Cutting an acyclic C₁₄H₁₆ dication into fragments: lower bounds in the extended Hubbard model

The neutral parent is C₁₄H₁₆, with the SMILES C=CC=CC(C=C)=C(C=C)C=CC=C. Its 14 carbons, numbered in that order, have one π orbital each, and the 13 bonds are 1–2–…–7, 8–9–10, 11–12–13–14, 5–8 and 8–11. The Hamiltonian is H = −t Σ hᵢⱼ + U Σ nᵢ↑nᵢ↓ + V Σ (nᵢ − 1)(nⱼ − 1), where hᵢⱼ = Σσ (c†ᵢσ cⱼσ + h.c.) hops along a bond. Here t = 1, U = 8 and V = 1 on the bonds, so energies are in units of t.

We bound E₀, the lowest energy of this finite lattice model with 12 π electrons, using interacting pieces of at most six atoms.

Bounds are rounded outwards (lower ones down, upper ones up). Gaps and percentages come from the printed numbers.

From above, the best determinant found, which breaks spin symmetry with |n↑ − n↓| up to 0.96, gives −5.598 and a matrix-product state of bond dimension 200 gives E₀ ≤ −7.798, with a hopping energy of −11.1. For a lower bound, put xᵢ = nᵢ − 1 and qᵢ = xᵢ²/2. Since Σxᵢ = −2, the on-site terms equal 8Σqᵢ − 8, and any multiple μ(Σxᵢ + 2) can be subtracted. If H is cut into pieces, E₀ is at least the sum of their lowest eigenvalues, each taken over all electron numbers N and spins S (Anderson's bound).

Start with the stars (an atom and its neighbours). A piece that lies inside a larger one is dropped. Each term is shared equally among those of the 10 pieces that contain it. Here μ = −3, which leaves a constant of −2. Like pieces share a row.

piece | how many | N, S | energy ≥
−h₁₂ − (1/2)h₂₃ + 8q₁ + 4q₂ + (8/3)q₃ + 3x₁ + (3/2)x₂ + x₃ + x₁x₂ + (1/2)x₂x₃ | 2 | 2, 0 | −0.911
−(1/2)(h₂₃ + h₃₄) + 4q₂ + (8/3)(q₃ + q₄) + (3/2)x₂ + x₃ + x₄ + (1/2)(x₂x₃ + x₃x₄) | 2 | 2, 0 | −0.603
−(1/2)(h₃₄ + h₄₅) + (8/3)(q₃ + q₄) + 2q₅ + x₃ + x₄ + (3/4)x₅ + (1/2)(x₃x₄ + x₄x₅) | 2 | 2, 0 | −0.716
−(1/2)(h₄₅ + h₅₆ + h₅₈) + (8/3)q₄ + 2(q₅ + q₈) + 4q₆ + x₄ + (3/4)(x₅ + x₈) + (3/2)x₆ + (1/2)(x₄x₅ + x₅x₆ + x₅x₈) | 2 | 3, 1/2 | −0.959
−(1/2)h₅₆ − h₆₇ + 2q₅ + 4q₆ + 8q₇ + (3/4)x₅ + (3/2)x₆ + 3x₇ + (1/2)x₅x₆ + x₆x₇ | 2 | 2, 0 | −0.961

So E₀ ≥ −2 − 2×0.911 − 2×0.603 − 2×0.716 − 2×0.959 − 2×0.961 = −10.300. The pieces' ground states disagree: ⟨h₅₆⟩ is 0.65 in {4, 5, 6, 8} but 1.10 in {5, 6, 7} (the symmetry-averaged trial state has 0.71), and ⟨q₆⟩ is 0.057 in {4, 5, 6, 8} but 0.181 in {5, 6, 7} (the trial state has 0.094). Moving a little of a term to the piece where it contributes the higher energy raises the sum.

The next table tunes the shares, then adds a free-electron piece that spans the whole graph (its minimum is −Σ|one-electron levels|), and then lets overlapping pieces trade terms Sᵢ·Sⱼ, xᵢxⱼ and longer hops that cancel in the sum. Each entry has its own tuned μ.

pieces | how many | atoms in each | equal | tuned | free piece | trades | gap/hopping energy | seconds
bonds | 13 | 2 | −13.75 | −13.45 | −12.06 | −12.06 | 38% | 0.6
stars | 10 | 3–4 | −10.01 | −9.12 | −9.12 | −9.11 | 12% | 0.8
connected triples | 14 | 3 | −10.76 | −9.63 | −9.61 | −9.46 | 15% | 0.7
connected sets of four | 18 | 4 | −10.44 | −8.70 | −8.70 | −8.61 | 7.3% | 3.5
bonds with all their neighbours | 9 | 4–6 | −9.99 | −8.46 | −8.46 | −8.33 | 4.8% | 9.0

For the bonds with all their neighbours, the three steps remove 70%, 0% and 6% of the equal shares' gap.

Here is a whole certificate on the bonds with all their neighbours, with the shares from the column “tuned” rounded. Here μ = −2.9, which leaves a constant of −2.2. Three pieces are left with no terms. Copies are images under the twofold symmetry of H. A piece's slack is its mean in the symmetry-averaged trial state less its bound.

piece | copies | N, S | energy ≥ | slack
−(h₁₂ + h₂₃) − 0.7h₃₄ + 8(q₁ + q₂) + 6.55q₃ + 2.7q₄ + 2.9(x₁ + x₂) + 2.3x₃ + 0.95x₄ + x₁x₂ + x₂x₃ + 0.2x₃x₄ | 2 | 4, 0 | −1.209 | 0.058
−0.3h₃₄ − 0.6h₄₅ − 0.25(h₅₆ + h₅₈) + 1.45q₃ + 4q₄ + 3.25q₅ + 0.5q₆ + 0.3q₈ + 0.6x₃ + 1.55x₄ + 1.3x₅ + 0.15x₆ + 0.1x₈ + 0.8x₃x₄ + 0.5x₄x₅ + 0.4x₅x₆ + 0.2x₅x₈ | 2 | 4, 0 | −0.803 | 0.151
−0.4h₄₅ − 0.75h₅₆ − 0.25h₅₈ − h₆₇ + 1.3q₄ + 4q₅ + 7.5q₆ + 8q₇ + 0.45q₈ + 0.4x₄ + 1.4x₅ + 2.75x₆ + 2.9x₇ + 0.1x₈ + 0.5x₄x₅ + 0.6x₅x₆ + 0.3x₅x₈ + x₆x₇ | 2 | 5, 1/2 | −1.138 | 0.142

So E₀ ≥ −2.2 − 2×1.209 − 2×0.803 − 2×1.138 = −8.500. The slacks of all copies add up to 0.702, which is this certificate's gap, and 43% of that lies in the piece on {3, 4, 5, 6, 8} and its image. The best entry in the table of all the cuts gives −8.33 ≤ E₀ ≤ −7.798.